Bosons with three-body repulsion on the three-leg ladder at filling 2

Each site of the infinite three-leg ladder (A sites on the middle leg, B sites on the outer two) holds any number of bosons, n = b†b. An A site (1/3 of all) has 2 middle bonds and 2 rung bonds, and a B site has 2 outer bonds and 1 rung bond.
H = −Σ_middle K_ij − ¼ Σ_outer K_ij − 2 Σ_rung K_ij + Σ u_i, with K_ij = b_i†b_j + h.c. and u = −n(n − 1) + (5/3)n(n − 1)(n − 2).
Bound e, the lowest energy per site at mean density ⟨n⟩ = 2.

Bounds and percentage ranges are rounded outwards (lower ends down, upper ends up). Gaps and other percentages come from the printed numbers.

Anderson's bound writes H as a sum of overlapping cluster Hamiltonians h, each at least its lowest level. A chemical potential handles the density: replacing u by v = u − 0.3n shifts e by −0.6. Each h conserves N = Σ n, so small N can be diagonalized (levels at or near the minimum are rounded down, to certified floors). For the tail of large N, h is bounded by a sum of one-site floors, since ±K_ij ≤ n_i + n_j.
A middle bond has h = −K₁₂ + (1/6)(v₁ + v₂). On |2, 2⟩, |3, 1⟩, |4, 0⟩ (symmetrized) it is [−13/15, −2√3, 0; −2√3, 7/15, −2; 0, −2, 67/15]. For N = 0…6 the lowest levels are 0, −1.05, −2.274, −3.275, −3.9288, −3.912, −2.825. For whole n the floor is (5/18)n³ − n² − (59/180)n ≥ 3n − 173/15 on each end, so h ≥ 3N − 346/15, which is at least −2.0667 from N = 7 on.
An outer bond has h = −¼K₁₂ + 0.1(v₁ + v₂). On |2, 2⟩, |3, 1⟩, |4, 0⟩ (symmetrized) it is [−0.52, −½√3, 0; −½√3, 0.28, −1/2; 0, −1/2, 2.68]. For N = 0…5 the lowest levels are 0, −0.28, −0.67, −0.94, −1.0937, −0.845. For whole n the floor is (1/6)n³ − 0.6n² + (23/150)n ≥ 0.6n − 2.24 on each end, so h ≥ 0.6N − 4.48, which is at least −0.88 from N = 6 on.
A rung bond, from A to B, has h = −2K₁₂ + (1/3)v₁ + 0.8v₂. For N = 0…6 the lowest levels are 0, −2.171, −5.006, −7.039, −8.2707, −7.56, −3.724. For whole n the floor is (5/9)n³ − 2n² − (59/90)n ≥ 8n − 466/15 on A and (4/3)n³ − 4.8n² + (92/75)n ≥ 8n − 27.52 on B, so h ≥ 8N − 4394/75, which is at least −2.5867 from N = 7 on.
So e ≥ 0.6 + 1/3 × (−3.9288) + 2/3 × (−1.0937) + 2/3 × (−8.2707) ≥ −6.953.

For the star of bonds around an A site, let h be 0.86u − 0.61n at the centre, plus the mean of 0.11u + 0.09n − K over its 2 middle neighbours, plus the mean of 1.46u − 0.6n − 3.68K over its 2 rung neighbours. For N = 0…14 the lowest levels are 0, −3.146, −7.01, −10.14, −12.811, −14.895, −16.234, −16.925, −17.45, −17.83, −18.056, −18.0602, −17.762, −17.075, −15.924, and none is below −14.246 from there to N = 17. For whole n the floor is (43/30)n³ − 5.16n² − (469/300)n ≥ 2.37n − 19.54 on the centre, (11/120)n³ − 0.33n² − (13/60)n ≥ 2.37n − 9.76 on each of 2 tips and (73/60)n³ − 4.38n² + (307/300)n ≥ 2.37n − 10.61 on each of 2 tips, so h ≥ 2.37N − 60.28, which is at least −17.62 from N = 18 on.
For the star of bonds around a B site, let h be 0.19u − 0.12n at the centre, plus the mean of 0.08u + 0.06n − 0.25K over its 2 outer neighbours, plus 0.015u + 0.08n − 0.16K for its rung neighbour. For N = 0…12 the lowest levels are 0, −0.288, −0.806, −0.983, −1.127, −1.237, −1.317, −1.3596, −1.355, −1.279, −1.107, −0.821, −0.396. For whole n the floor is (19/60)n³ − 1.14n² + (22/75)n ≥ 0.45n − 2.34 on the centre, (1/15)n³ − 0.24n² + (47/600)n ≥ 0.45n − 1.475 on each of 2 tips and 0.025n³ − 0.09n² − 0.015n ≥ 0.45n − 1.7 on one tip, so h ≥ 0.45N − 6.99, which is at least −1.14 from N = 13 on.
The stars add up to H with u replaced by u − 0.36n, so e ≥ 0.72 + 1/3 × (−18.0602) + 2/3 × (−1.3596) ≥ −6.207.

Trial states bound e from above. The best Gutzwiller product of one-site states that was found has probabilities P(0), P(1), … ≈ 0.025, 0.209, 0.574, 0.185, 0.007, <0.001, … with |⟨b⟩| = 1.20 on B, and 0.025, 0.187, 0.469, 0.283, 0.035, 0.001, <0.001, … with |⟨b⟩| = 1.33 on A. From its unrounded amplitudes, on-site energy 0.2819 and hopping −5.9197 give e ≤ −5.637. Products of clusters of 2 sites, holding 1/4 of the outer bonds and 1/2 of the rung bonds, give −5.753. Matrix-product states of bond dimension 2, 4, 8 and 12 give −5.920, −5.970, −5.983 and −5.984.

In the table, a cluster's bonds first have equal weights within a class, each with its share of its ends. Then each u, n and bond gets its own weight. The chemical potential is optimized for every entry. Sectors up to the listed N (lower for a row's smaller clusters) are certified one by one, on symmetric states, which hold the lowest level by Perron–Frobenius. Gaps from the reweighted bounds to −5.984 are relative to T = 6.10, the size of the hopping energy in the matrix-product state.
clusters | sites | N ≤ | states in the largest sector | e ≥ (equal) | e ≥ (reweighted) | gap | seconds
bonds | 2, 2, 2 | 24 | 25 | −6.950 | −6.904 | 15% | 0.3
4-rings | 4 | 14 | 344 | −6.359 | −6.359 | 6.1% | 0.2
stars | 5, 4 | 18 | 2200 | −6.261 | −6.203 | 3.6% | 2
two 4-rings on one bond | 6, 6 | 21 | 33176 | −6.199 | −6.158 | 2.9% | 34
sections 2 sites long | 6 | 21 | 16588 | −6.158 | −6.158 | 2.9% | 2

At the optimum the 6-site cluster has N = 12. Thus −6.158 ≤ e ≤ −5.984, and the Gutzwiller bound is too high by 5.6% to 8.6% of T.

With the hopping scaled by s, using reweighted stars:
s | e ≥ | Gutzwiller e ≤ | its largest |⟨b⟩|
1/4 | −2.331 | −2.057 | 0.85
1/2 | −3.334 | −2.942 | 1.21
3/4 | −4.693 | −4.211 | 1.29
5/4 | −7.800 | −7.158 | 1.37
3/2 | −9.455 | −8.743 | 1.39
2 | −12.887 | −12.051 | 1.43
As e is concave in s, the true hopping energy at s = 1 is at least (−12.887 + 5.984)/1 = −6.903 and at most (−5.984 + 3.334)/0.5 = −5.3.